Anticommuting sets for the cluster model in a field on a graph of six sites and eight bonds

Each site has a spin ½ with Pauli matrices X, Y, Z, and a string is a product of these. Enclose the lowest eigenvalue E₀ of
  (a) H = −2X₁Z₂Z₃ − Z₁X₂Z₃Z₄ − 2Z₁Z₂X₃Z₄Z₅ − Z₂Z₃X₄Z₅Z₆ − Z₃Z₄X₅ − 2Z₄X₆ − 3X₁ − X₂ − X₃ − X₄ − 2X₅ − 3X₆
  (b) H = −2X₁Z₂Z₃ − 2Z₁X₂Z₃Z₄ − 4Z₁Z₂X₃Z₄Z₅ − 2Z₂Z₃X₄Z₅Z₆ − 2Z₃Z₄X₅ − Z₄X₆ − 2X₁ − 2X₂ − 3X₃ − X₄ − X₅ − X₆

Bounds are rounded outwards (lower ones down, upper ones up). Percentages come from the rounded numbers as printed.

(a) Giving each term its own lowest eigenvalue, E₀ ≥ −20. These terms anticommute:
  X₁Z₂Z₃ with X₂, X₃
  Z₁X₂Z₃Z₄ with X₁, X₃, X₄
  Z₁Z₂X₃Z₄Z₅ with X₁, X₂, X₄, X₅
  Z₂Z₃X₄Z₅Z₆ with X₂, X₃, X₅, X₆
  Z₃Z₄X₅ with X₃, X₄
  Z₄X₆ with X₄
A sum Σ aP of mutually anticommuting strings squares to Σ a², so it is at least −√(Σ a²). Splitting the terms into such groups,
  −3X₁ − Z₁X₂Z₃Z₄ ≥ −√(9 + 1) = −√10
  −X₃ − 2X₁Z₂Z₃ ≥ −√(1 + 4) = −√5
  −X₄ − 2Z₄X₆ ≥ −√(1 + 4) = −√5
  −2X₅ − 2Z₁Z₂X₃Z₄Z₅ ≥ −√(4 + 4) = −2√2
  −3X₆ − Z₂Z₃X₄Z₅Z₆ ≥ −√(9 + 1) = −√10
  −X₂ − Z₃Z₄X₅ ≥ −2 (term by term)
and E₀ ≥ −2 − 2√2 − 2√5 − 2√10 ≥ −15.6252.

Putting a = ⟨P⟩ gives Σ⟨P⟩² ≤ 1 on any such set. These inequalities can be added with weights, even where the sets overlap. The weighted sets
  3 × {X₁Z₂Z₃, X₂}
  1 × {X₁Z₂Z₃, X₃}
  3 × {Z₁X₂Z₃Z₄, X₁}
  2 × {Z₃Z₄X₅, X₃}
  3 × {Z₁Z₂X₃Z₄Z₅, X₁}
  4 × {Z₁Z₂X₃Z₄Z₅, X₅}
  4 × {Z₄X₆, X₄}
  6 × {Z₂Z₃X₄Z₅Z₆, X₆}
add up to 4⟨X₁Z₂Z₃⟩² + 3⟨Z₁X₂Z₃Z₄⟩² + 7⟨Z₁Z₂X₃Z₄Z₅⟩² + 6⟨Z₂Z₃X₄Z₅Z₆⟩² + 2⟨Z₃Z₄X₅⟩² + 4⟨Z₄X₆⟩² + 6⟨X₁⟩² + 3⟨X₂⟩² + 3⟨X₃⟩² + 4⟨X₄⟩² + 4⟨X₅⟩² + 6⟨X₆⟩² ≤ 26. By Cauchy–Schwarz, with each squared coupling divided by its coefficient in that sum,
  ⟨H⟩² ≤ 26·(4/4 + 1/3 + 4/7 + 1/6 + 1/2 + 4/4 + 9/6 + 1/3 + 1/3 + 1/4 + 4/4 + 9/6) = 9269/42,
so E₀ ≥ −14.8557.

For an upper bound, start from the state with X₁ = Z₂ = Z₃ = Z₄ = X₅ = X₆ = 1. With c = cos θ and s = sin θ, U = exp(iθG/2) has U†PU = cP + i·sPG if P anticommutes with G. Apply U in turn for
  G = Z₁Z₂X₃Z₄Y₅, c₁ = 12/13, s₁ = 5/13
  G = X₁Y₂Z₃, c₂ = 12/13, s₂ = −5/13
  G = Y₃Z₄X₅, c₃ = 12/13, s₃ = −5/13
  G = Y₄X₆, c₄ = 24/25, s₄ = −7/25
Only products of the fixed strings have nonzero means in the starting state, so ⟨X₁Z₂Z₃⟩ = c₂c₃ = 144/169, ⟨Z₁X₂Z₃Z₄⟩ = ⟨Z₂Z₃X₄Z₅Z₆⟩ = 0, ⟨Z₁Z₂X₃Z₄Z₅⟩ = s₁c₂c₄ = 288/845, ⟨Z₃Z₄X₅⟩ = c₃c₄ = 288/325, ⟨Z₄X₆⟩ = c₄ = 24/25, ⟨X₁⟩ = ⟨X₅⟩ = c₁ = 12/13, ⟨X₂⟩ = −s₂ = 5/13, ⟨X₃⟩ = −s₃ = 5/13, ⟨X₄⟩ = −s₄ = 7/25, ⟨X₆⟩ = 1. This gives ⟨H⟩ = −2·(144/169) − 2·(288/845) − 288/325 − 2·(24/25) − 3·(12/13) − 5/13 − 5/13 − 7/25 − 2·(12/13) − 3 ≤ −13.8565.

Hence −14.8557 ≤ E₀ ≤ −13.8565, a gap of 7.2% of the trial energy's depth below the spectrum's mean (at 0). Numerically (uncertified) E₀ ≈ −14.2351, so the lower bound has 62% of the slack. In the numerical ground state the sets have Σ⟨P⟩² ≈ 0.92, 0.85, 0.90, 0.88, 0.92, 0.95, 0.99, 1.00. Equality in the bound would need, among other things, ⟨Z₁Z₂X₃Z₄Z₅⟩ ≈ 0.50, ⟨Z₁X₂Z₃Z₄⟩ ≈ 0.58 and ⟨X₃⟩ ≈ 0.58, where that state has 0.37, 0.34 and 0.38.

(b) Term by term, E₀ ≥ −23. Grouping the terms,
  −2X₁ − 2Z₁X₂Z₃Z₄ ≥ −√(4 + 4) = −2√2
  −2X₂ − 4Z₁Z₂X₃Z₄Z₅ ≥ −√(4 + 16) = −2√5
  −3X₃ − 2X₁Z₂Z₃ ≥ −√(9 + 4) = −√13
  −X₄ − 2Z₃Z₄X₅ ≥ −√(1 + 4) = −√5
  −X₆ − 2Z₂Z₃X₄Z₅Z₆ ≥ −√(1 + 4) = −√5
  −X₅ − Z₄X₆ ≥ −2 (term by term)
and E₀ ≥ −2 − 2√2 − 4√5 − √13 ≥ −17.3783.

The weighted sets
  3 × {X₁Z₂Z₃, X₂}
  3 × {Z₁X₂Z₃Z₄, X₃}
  3 × {Z₃Z₄X₅, X₃}
  4 × {Z₁Z₂X₃Z₄Z₅, X₁}
  2 × {Z₁Z₂X₃Z₄Z₅, X₅}
  2 × {Z₄X₆, X₄}
  1 × {Z₂Z₃X₄Z₅Z₆, X₂}
  2 × {Z₂Z₃X₄Z₅Z₆, X₆}
add up to 3⟨X₁Z₂Z₃⟩² + 3⟨Z₁X₂Z₃Z₄⟩² + 6⟨Z₁Z₂X₃Z₄Z₅⟩² + 3⟨Z₂Z₃X₄Z₅Z₆⟩² + 3⟨Z₃Z₄X₅⟩² + 2⟨Z₄X₆⟩² + 4⟨X₁⟩² + 4⟨X₂⟩² + 6⟨X₃⟩² + 2⟨X₄⟩² + 2⟨X₅⟩² + 2⟨X₆⟩² ≤ 20. By Cauchy–Schwarz,
  ⟨H⟩² ≤ 20·(4/3 + 4/3 + 16/6 + 4/3 + 4/3 + 1/2 + 4/4 + 4/4 + 9/6 + 1/2 + 1/2 + 1/2) = 270,
so E₀ ≥ −3√30 ≥ −16.4317.

For an upper bound, start from the state with X₁Z₂Z₃ = Z₁X₂Z₃Z₄ = Z₃Z₄X₅ = Z₁Z₂X₃Z₄Z₅ = Z₄X₆ = Z₂Z₃X₄Z₅Z₆ = 1. Apply U in turn for
  G = X₁Z₂Y₃, c₁ = 12/13, s₁ = −5/13
  G = Y₁Z₂X₃Z₄Z₅, c₂ = 12/13, s₂ = −5/13
  G = Z₁Y₂X₃Z₄Z₅, c₃ = 40/41, s₃ = −9/41
Then ⟨X₁Z₂Z₃⟩ = ⟨Z₂Z₃X₄Z₅Z₆⟩ = c₁c₃ = 480/533, ⟨Z₁X₂Z₃Z₄⟩ = c₁c₂ = 144/169, ⟨Z₁Z₂X₃Z₄Z₅⟩ = c₂c₃ = 480/533, ⟨Z₃Z₄X₅⟩ = c₁ = 12/13, ⟨Z₄X₆⟩ = 1, ⟨X₁⟩ = −s₂c₃ = 200/533, ⟨X₂⟩ = −c₂s₃ = 108/533, ⟨X₃⟩ = −s₁ = 5/13, ⟨X₄⟩ = ⟨X₅⟩ = ⟨X₆⟩ = 0. This gives ⟨H⟩ = −2·(480/533) − 2·(144/169) − 4·(480/533) − 2·(480/533) − 2·(12/13) − 1 − 2·(200/533) − 2·(108/533) − 3·(5/13) ≤ −14.0643.

Hence −16.4317 ≤ E₀ ≤ −14.0643, a gap of 17% of the trial energy's depth below the spectrum's mean (at 0). Numerically E₀ ≈ −14.6932, so the lower bound has 73% of the slack. In the ground state the sets have Σ⟨P⟩² ≈ 0.83, 0.85, 0.94, 0.88, 0.80, 0.96, 0.65, 0.83. Equality in the bound would need, among other things, ⟨X₃⟩ ≈ 0.61, ⟨X₂⟩ ≈ 0.61 and ⟨X₄⟩ ≈ 0.61, where that state has 0.43, 0.36 and 0.19.